Quenched free energy of a disordered directed polymer on three lanes

A directed path runs along three lanes, and at each step stays, with weight x, or moves to an adjacent lane. It then gains the weight u, v or w of the lane it is in. Steps are independently of type A with (u, v) = (1, 3) or B with (u, v) = (3, 1), equally likely, and x = 2 and w = 1 throughout. Bound γ = lim ⟨ln Z⟩/N = −βf per step.

Bounds are rounded outwards (lower ones down, upper ones up), as are the least and greatest ratios below. Gaps come from the printed numbers.

The state is the lane. From the old state (row) to the new (column), the transfer matrices are A = [2 3 0; 1 6 1; 0 3 2] and B = [6 1 0; 3 2 1; 0 1 2].

By Jensen, averaging Z itself bounds γ from above: (1/2)A + (1/2)B = [4 2 0; 2 4 1; 0 2 2] has the characteristic polynomial λ³ − 10λ² + 26λ − 16 and top eigenvalue 6.2491, so γ ≤ 1.8325. Multiplying each type's matrix by some c > 0 only adds ⟨ln c⟩ to γ, but can improve this annealed bound (Morita). Annealing shifts the types' frequencies to 0.528 and 0.472, and c = (10, 11) counters that. It gives [86 41 0; 43 82 21; 0 41 42]/2, with eigenvalue 65.4626, and subtracting (1/2) ln 10 + (1/2) ln 11 leaves γ ≤ 1.8313. Such weights on runs of 2, 3 and 4 steps give 1.82861, 1.828344 and 1.8283047. From below, ln Z is convex in the entries' logarithms, so each entry may be replaced by its geometric mean: [3.46410 1.73205 0; 1.73205 3.46410 1; 0 1.73205 2] has eigenvalue 5.4641, and γ ≥ 1.6981.

End the product of matrices with the column e = (1, 2, 1), which doesn't change γ. A step M after the k steps W multiplies Z by a weighted mean of the ratios of WMe's components to We's, whatever came earlier. So the mean logarithms of the least and greatest ratio bound γ.
k = 0: Ae = (8, 14, 8): 7 to 8; Be = (8, 8, 4): 4 to 8. So (1/2) ln 7 + (1/2) ln 4 ≤ γ ≤ ln 8, or 1.666 ≤ γ ≤ 2.080.
k = 1: AAe = (58, 100, 58): 50/7 to 29/4; ABe = (40, 60, 32): 4 to 5; BAe = (62, 60, 30): 15/2 to 31/4; BBe = (56, 44, 16): 4 to 7. So (1/4) ln(50/7) + (1/2) ln 4 + (1/4) ln(15/2) ≤ γ ≤ (1/4) ln(29/4) + (1/4) ln 5 + (1/4) ln(31/4) + (1/4) ln 7, or 1.688 ≤ γ ≤ 1.897.
k = 2: AAAe = (416, 716, 416): 179/25 to 208/29; AABe = (260, 432, 244): 122/29 to 130/29; ABAe = (304, 452, 240): 15/2 to 38/5; ABBe = (244, 336, 164): 41/8 to 61/10; BAAe = (448, 432, 216): 36/5 to 224/31; BABe = (300, 272, 124): 62/15 to 150/31; BBAe = (432, 336, 120): 15/2 to 54/7; BBBe = (380, 272, 76): 19/4 to 95/14. So 1.752 ≤ γ ≤ 1.853.
k = 3: AAAAe = (2980, 5128, 2980): 7.162 to 745/104; AAABe = (1816, 3096, 1784): 223/52 to 227/52; AABAe = (1964, 3256, 1836): 459/61 to 491/65; AABBe = (1496, 2424, 1336): 334/61 to 374/65; ABAAe = (2192, 3256, 1728): 36/5 to 137/19; ABABe = (1416, 2056, 1064): 133/30 to 177/38; ABBAe = (1872, 2568, 1248): 312/41 to 468/61; ABBBe = (1576, 2088, 968): 242/41 to 394/61; BAAAe = (3212, 3096, 1548): 43/6 to 803/112; BAABe = (1992, 1888, 920): 115/27 to 249/56; BABAe = (2276, 2056, 932): 233/31 to 569/75; BABBe = (1800, 1568, 664): 166/31 to 6; BBAAe = (3120, 2424, 864): 36/5 to 65/9; BBABe = (2072, 1568, 520): 13/3 to 259/54; BBBAe = (2928, 2088, 576): 144/19 to 732/95; BBBBe = (2552, 1760, 424): 106/19 to 638/95. The unrounded ratios give 1.794 ≤ γ ≤ 1.838.

Gaps are relative to the plain annealed bound's excess over the last row's midpoint, 0.0042.
k | sequences | γ ≥ | γ ≤ | gap | time
3 | 16 | 1.794 | 1.838 | 1048% | <0.01 s
4 | 32 | 1.814 | 1.833 | 452% | <0.01 s
5 | 64 | 1.8224 | 1.8299 | 179% | <0.01 s
6 | 128 | 1.8258 | 1.8290 | 76% | <0.01 s
7 | 256 | 1.8273 | 1.8286 | 31% | <0.01 s
8 | 512 | 1.82789 | 1.82841 | 12% | <0.01 s
10 | 2,048 | 1.828230 | 1.828315 | 2.0% | 0.01 s
12 | 8,192 | 1.828285 | 1.828301 | 0.38% | 0.05 s
14 | 32,768 | 1.8282952 | 1.8282976 | 0.057% | 0.2 s
16 | 131,072 | 1.82829679 | 1.82829719 | 0.0095% | 0.8 s

The periodic chain AB = [21 8 3; 24 14 8; 9 8 7] grows at 1.7741 per step, below γ. Long pure stretches, with eigenvalues 4 + √10 and 6.6728, give 1.9334, above γ.